Which solvable potential comes closest to a charge with two screening lengths in two dimensions?

In the continuum in two dimensions, H = −½∇² + V(r) in atomic units, with V(r) = −(4e^(−r) + 2e^(−10r))/r. With n radial nodes, bound the levels (n = 0, m = 0), (n = 0, |m| = 1) and (n = 1, m = 0) by pointwise comparison with solvable potentials. Errors, in brackets, are relative to the binding energy.

Bounds are rounded outwards (lower ones down, upper ones up). Errors and the gap come from the printed numbers.

Let U be V plus the centrifugal term. If U − W ≥ c everywhere, min–max puts each level above c plus W's level, and U − W ≤ c puts it below. Each c is proved in interval arithmetic, for rounded parameters. Only some of the forms tried are listed. On each side the last is the best, leaving aside any that barely improves on a simpler one. Errors are measured from the middle of the node count's interval.

For n = 0, m = 0, U = −(4e^(−r) + 2e^(−10r))/r − 0.125/r², and a validated node count gives −54.129 < E < −54.128.
- The Coulomb form, W = ½[s(s − 1)/r² − b/r], has the level ½[−b²/(2n + 2s)²]. With s = 0.5 and b = 12: W = −0.125/r² − 6/r and U − W ≥ 0, tightest at r = ∞. Adding ½[−(12/1)²] ≈ −72.00 gives E ≥ −72.0 (33%).
- The Eckart form, W = ½[s(s − 1)α²/sinh²(αr) − bα coth(αr)], has the level ½[−b²/(2n + 2s)² − α²(n + s)²] if b > 2α(n + s)². With α = 5.5, s = 0.5 and b = 12: W = −3.78125/sinh²(5.5r) − 33 coth(5.5r) and U − W ≥ 21.168, tightest at r ≈ 0.087. Adding ½[−(12/1)² − 2.75²] ≈ −75.781 gives E ≥ −54.62 (0.91%).
- From below, the search found no gain from moving s away from 0.5 in the Coulomb form.
- Coulomb, with s = 0.5 and b = 11.7: W = −0.125/r² − 5.85/r and U − W ≤ 16.69, tightest at r ≈ 0.044. Adding ½[−(11.7/1)²] ≈ −68.45 gives E ≤ −51.7 (4.5%).
- Eckart, with α = 3.1, s = 0.5 and b = 11.8: W = −1.20125/sinh²(3.1r) − 18.29 coth(3.1r) and U − W ≤ 18.29, tightest at r ≈ 0.041 and ∞. Adding ½[−(11.8/1)² − 1.55²] ≈ −70.82 gives E ≤ −52.5 (3.0%).
- From above, the search found no gain from moving s away from 0.5 in the Coulomb form.
The gap is 3.9%. This is how far the two best curves lie from U:
r | 0.0092 | 0.029 | 0.073 | 0.15 | 0.26
probability inside r | 2% | 15% | 50% | 86% | 98%
Eckart, below | 1.22 | 0.63 | 0.03 | 0.49 | 2.53
Eckart, above | 6.30 | 0.29 | 0.63 | 2.47 | 3.67

For n = 0, |m| = 1, U = −(4e^(−r) + 2e^(−10r))/r + 0.375/r², and a validated node count gives −0.8844 < E < −0.8843.
- Eckart, with α = 0.85, s = 1.34 and b = 6.67: W = 0.1645855/sinh²(0.85r) − 2.83475 coth(0.85r) and U − W ≥ 2.8249, tightest at r ≈ 0.75. Adding ½[−(6.67/2.68)² − 1.139²] ≈ −3.7457 gives E ≥ −0.921 (4.1%).
- Coulomb, with s = 1.5 and b = 6.93: W = 0.375/r² − 3.465/r and U − W ≤ 2.1136, tightest at r ≈ 0.65. Adding ½[−(6.93/3)²] ≈ −2.6681 gives E ≤ −0.554 (37%).
- Eckart, with α = 0.95, s = 1.5 and b = 7.98: W = 0.3384375/sinh²(0.95r) − 3.7905 coth(0.95r) and U − W ≤ 3.8007, tightest at r ≈ 0.52 and 4.9. Adding ½[−(7.98/3)² − 1.425²] ≈ −4.5531 gives E ≤ −0.752 (15%).

For n = 1, m = 0, U = −(4e^(−r) + 2e^(−10r))/r − 0.125/r², and a validated node count gives −1.418 < E < −1.417.
- Eckart, with α = 1.9, s = 0.5 and b = 12: W = −0.45125/sinh²(1.9r) − 11.4 coth(1.9r) and U − W ≥ 10.165, tightest at r ≈ 0.70. Adding ½[−(12/3)² − 2.85²] ≈ −12.061 gives E ≥ −1.90 (34%).
- Coulomb, with s = 0.5 and b = 6.94: W = −0.125/r² − 3.47/r and U − W ≤ 2.122, tightest at r ≈ 0.65. Adding ½[−(6.94/3)²] ≈ −2.676 gives E ≤ −0.55 (61%).
- Eckart, with α = 0.91, s = 0.5 and b = 8.01: W = −0.1035125/sinh²(0.91r) − 3.64455 coth(0.91r) and U − W ≤ 3.645, tightest at r ≈ 0.48 and ∞. Adding ½[−(8.01/3)² − 1.365²] ≈ −4.496 gives E ≤ −0.85 (40%).

By these comparisons, the step from (n = 1, m = 0) up to (n = 0, |m| = 1) is between −0.1 and 1.2, which leaves their order open.